Band bottom of a tetragonal array of quantum dots with space group P4̄2₁c

A particle in the infinite continuum has H = −∇²/(4π²) + V. The cell is spanned by perpendicular vectors of lengths 1, 1 and 1.25. With centres in fractional coordinates, V = −1 in balls of radius 0.17 centred at (1/8, 1/4, 0.2), (1/4, 3/8, 0.7), (1/4, 7/8, 0.8), (3/8, 3/4, 0.3), (5/8, 1/4, 0.3), (3/4, 1/8, 0.8), (3/4, 5/8, 0.7) and (7/8, 3/4, 0.2); and V = 0 elsewhere. Bound its least energy E₀.

Bounds are rounded outwards (lower ones down, upper ones up), and each term in a sum's upper bound is rounded up. Percentage widths come from the printed numbers.

The balls fill f = 8×(4π/3)×0.17³/1.25 ≈ 0.13171 of the cell. So ⟨V⟩ ≈ −0.13171, its variance is σ² ≈ 0.1144, and −1 ≤ E₀ ≤ −0.1317. Wave vectors are listed in the reciprocal basis, so exp(2πi G·r) is periodic for integers G = (h, j, l), and |G|² = h² + j² + 0.64l². The ground state is periodic, and every wave but the constant has kinetic energy t = |G|² ≥ 0.64. Temple's bound fails, since 0.64 − 1 doesn't exceed ⟨V⟩. Capping all those t at 0.64 lowers H to 0.64 + V minus 0.64 times the projector on the constant. So E is a lower bound if 0.64 + V − E is positive, with harmonic mean at least 0.64. At E = −0.5217 that mean is 1/(0.13171/0.1617 + 0.86829/1.1617) ≈ 0.64022.

The Fourier coefficients are V(G) = V f F S, where F = 3(sin x − x cos x)/x³ at x = 2π|G| × radius, and S is the mean of exp(−2πi G·r) over the centres. Let w sum |V(G)|² over a set of equivalent G, so that by Parseval the w total σ². Among the first shells, it vanishes for (0, 0, 1), (1, 0, 0), (1, 1, 0) and (1, 1, 1). Off the constant, H ≥ t − 1, so by the Schur complement any E below −0.36 with Σ w/(t − 1 − E) ≤ ⟨V⟩ − E is a lower bound. Try E = −0.3601, with F and w calculated from unrounded values:

G | count | t | x | F | S | w | w/(t − 0.6399) ≤
(1, 0, 1) | 8 | 1.64 | 1.37 | 0.825 | 0.109 | 0.00113 | 0.00113
(0, 0, 2) | 2 | 2.56 | 1.71 | 0.737 | −0.809 | 0.01233 | 0.00643
(1, 0, 2) | 8 | 3.56 | 2.02 | 0.649 | −0.208i | 0.00252 | 0.00087
(2, 0, 0) | 4 | 4 | 2.14 | 0.612 | −0.5 | 0.006498 | 0.00194

The remaining 0.0919, or 80% of σ², has t ≥ 4.56 and adds at most 0.02345. The total, 0.03382, is under ⟨V⟩ − E ≥ 0.22839, so E₀ ≥ −0.3601, which beats −0.5217.

In real space, cut out a ball of radius 0.257 around each dot, with a free (Neumann) wall, which can only lower the energy. These don't overlap, and H ≥ 0 between them. At E = −0.3107 the radial solution sin(qr)/r has q ≈ 5.2166, no node, and u′/u ≈ −1.629 at r = 0.17. The outer solution, with decay rate 3.502 and no slope at the wall, has the lower value −1.630 there. Joined, they make a positive u with Hu ≥ Eu, so E₀ ≥ −0.3107, which is better than −0.3601.

Now keep all waves below t = Λ, and write [g] for a function's matrix in them. Schur's bound subtracts ([V²] − [V]²)/(Λ − 1 − E) from [V]. Capping the kinetic energy at Λ replaces [V] by [1/(Λ + V − E)]⁻¹ − Λ + E, since a positive g is at least [1/g]⁻¹. Either way, E is a lower bound if t plus that matrix has no eigenvalue below E.

waves | Λ | Ritz (upper) | Schur | capped | width/(⟨V⟩ − E₀) | time
1 | 0.640 | −0.13 | −0.61 | −0.53 | 1827% | 22 ms
19 | 2.56 | −0.132 | −0.198 | −0.193 | 279% | 24 ms
41 | 4.56 | −0.139 | −0.168 | −0.166 | 123% | 33 ms
139 | 9.64 | −0.1523 | −0.1574 | −0.1571 | 22% | 0.2 s
399 | 18.2 | −0.1533 | −0.1552 | −0.1552 | 8.7% | 2.5 s
1011 | 33.4 | −0.15360 | −0.15438 | −0.15436 | 3.5% | 22 s

So −0.15436 ≤ E₀ ≤ −0.15360. The table's percentages take ⟨V⟩ − E₀ as 0.02189. From 139 waves on, the width falls about as Λ^−1.5. The Ritz state has kinetic energy 0.025, and 18% of its weight in the balls, which fill 13%.

Second-order perturbation theory has Σw/t ≈ 0.00069 + 0.00482 + 0.00071 + 0.00162, plus at most 0.02016. Its energy, in [−0.1598, −0.1395], isn't placed on either side of E₀ by these bounds.

At other strengths:

V scaled by | ⟨V⟩ | capped, one wave | E₀ from 399 waves
−1 | 0.1317 | 0.0531 | [0.1136, 0.1150]
0.25 | −0.0329 | −0.0482 | [−0.03426, −0.03415]
1 | −0.1317 | −0.5217 | [−0.1552, −0.1533]
4 | −0.5268 | −3.4576 | [−1.077, −1.031]